O(8) quantum rotors on the body-centred tetragonal lattice

Each site of the infinite body-centred tetragonal lattice (square layers, each site above the centre of a square) has a unit vector n with 8 components, whose squared angular momentum L² has levels l(l + 6). A site has 4 in-plane bonds and 8 interlayer bonds.
H = ½ Σ L_i² − (2/3) Σ_in-plane n_i·n_j − (4/3) Σ_interlayer n_i·n_j.
Bound the ground-state energy per site, e.

Bounds are rounded outwards (lower ones down, upper ones up). Gaps come from the printed bounds.

Write the coupling as −(20/3)n·γn, where the matrix γ has 0.05 on in-plane bonds and 0.1 on interlayer bonds. Then −1 ≤ γ ≤ 1, and dropping L² gives e ≥ −20/3. Next give each bond the share |γ_ij| of its ends' kinetic energy. Its ground state is rotation invariant, and there it is |γ_ij| times the pendulum L² − (40/3) cos θ, with cos θ = n_i·n_j, which is tridiagonal on the zonal harmonics C_l, since cos θ C_l = ((l + 6)C_(l+1) + l C_(l−1))/(2l + 6). Its off-diagonal entries are negative, so putting any positive numbers in place of the C_l bounds it by the least ratio of a row's value to its C_l. Successive ratios C_l/C_(l−1) = 0.209, 0.153, 0.117, 0.115, 1, 1, … give at least −2.788. The shares add up to ½ per site, so e ≥ −1.394.

Completing a square gives L_i² ≥ div F_i − F_i² for any tangent field F_i. For a matrix B = b(γ), let F_i be the part of (Bn)_i tangent to the sphere, and s = n_i·(Bn)_i. Then L_i² ≥ 7(B_ii − s) + s² − (Bn)_i², and s² − 7s ≥ −49/4. What is left of H is a quadratic form in unit vectors, which its extreme eigenvalue bounds, so
e ≥ (7/2) tr b − 49/8 − ½ max(b² + (40/3)γ),
with the trace taken per site and the maximum over −1 ≤ γ ≤ 1. Closed walks, with steps u = 0.05 and v = 0.1, give tr γ² = 4u² + 8v² = 0.09, tr γ³ = 48uv² = 0.024, tr γ⁴ = 36u⁴ + 288u²v² + 216v⁴ = 0.029025, tr γ⁵ = 1440u³v² + 2880uv⁴ = 0.0162 and tr γ⁶ = 400u⁶ + 7200u⁴v² + 26640u²v⁴ + 8000v⁶ ≈ 0.0151, while tr γ = 0.
b = 4.14 − 1.61γ has tr b = 4.14 and b² + (40/3)γ = 17.1396 + (19/7500)γ + 2.5921γ² ≤ 19.735, so e ≥ −1.503.
b = 3.9 − 1.78γ − 0.74γ² has tr b = 3.8334 and b² + (40/3)γ = 15.21 − (413/750)γ − 2.6036γ² + 2.6344γ³ + 0.5476γ⁴ ≤ 15.238, so e ≥ −0.328.
b = 3.85 − 1.74γ − 0.59γ² − 0.3γ³ has tr b = 3.7897 and b² + (40/3)γ = 14.8225 − (97/1500)γ − 1.5154γ² − 0.2568γ³ + 1.3921γ⁴ + 0.354γ⁵ + 0.09γ⁶ ≤ 14.824, so e ≥ −0.274.
The spherical model's b = √(40/3 + 0.469 − (40/3)γ) has tr b ≥ 3.6632 by Gauss quadrature, so e ≥ −0.205.

From above, independent rotors with |ψ|² = exp(κ cos θ) have ⟨cos θ⟩ = m(κ) = I₄(κ)/I₃(κ) and energy (7/8)κm − (20/3)m². No κ that was tried goes below 0. Let h = (40/3)γn. The Jastrow state |ψ|² = exp(½β Σ n·h) has, by parts, the energy ((7/8)β − ½)⟨n·h⟩. Take β = 0.25. Given the neighbours, n·h has the mean |h|m(β|h|). As m(x)/x falls, |h| ≤ 40/3, and ⟨h²⟩ ≥ 16 by Griffiths' inequality, ⟨n·h⟩ ≥ 1.2m(10/3) ≥ 0.4433, and e ≤ −0.124. Let |ψ|² be the distribution of the directions of Gaussian vectors, each component with covariance R = (40/3 + 2.7 − (40/3)γ)^(−1/2). Their correlation ρ ≥ 0.039587 and 0.056512 across bonds gives ⟨n_i·n_j⟩ = (1225π/4096)ρ ₂F₁(½, ½; 5; ρ²) ≥ 0.037197 and 0.053105. The kinetic energy is ⅛ of the Fisher information under rotations, which forgetting the lengths can't raise. So it is at most 7(R_ii (R⁻¹)_ii − 1) ≤ 0.18381, and e ≤ 0.18381 − 4/3 × 0.037197 − 16/3 × 0.053105 ≤ −0.149.

The table collects the lower bounds, by the degree of b. Gaps to −0.149 are relative to the best trial state's |e|, 0.149.
method | e ≥ | gap | seconds
single bonds | −1.394 | 836% | –
degree 1 | −1.503 | 909% | 0.002
degree 2 | −0.328 | 120% | 0.003
degree 3 | −0.274 | 84% | 0.004
degree 5 | −0.218 | 46% | 0.01
degree 8 | −0.207 | 39% | 0.03
square root | −0.205 | 38% | 0.1
So −0.205 ≤ e ≤ −0.149. Second-order perturbation theory gives −(2 × 4/9 + 4 × 16/9)/56 ≈ −0.143, above a trial state. Spin waves give −20/3 + 7/2 × 3.595 ≈ 5.92, above a trial state.

With N components, the coupling scaled as N(N − 1), and the better lower bound's gap relative to the size of the upper bound:
N | factor | e ≥ (bonds) | e ≥ (square root) | e ≤ | state | gap
2 | 1/28 | −0.0522 | −0.0234 | −0.0046 | Jastrow | 409%
3 | 3/28 | −0.1537 | −0.0375 | −0.0137 | Jastrow | 174%
5 | 5/14 | −0.503 | −0.084 | −0.049 | Gaussian | 71%
9 | 9/7 | −1.784 | −0.258 | −0.194 | Gaussian | 33%
16 | 30/7 | −5.916 | −0.800 | −0.684 | Gaussian | 17%
32 | 124/7 | −24.254 | −3.165 | −2.932 | Gaussian | 7.9%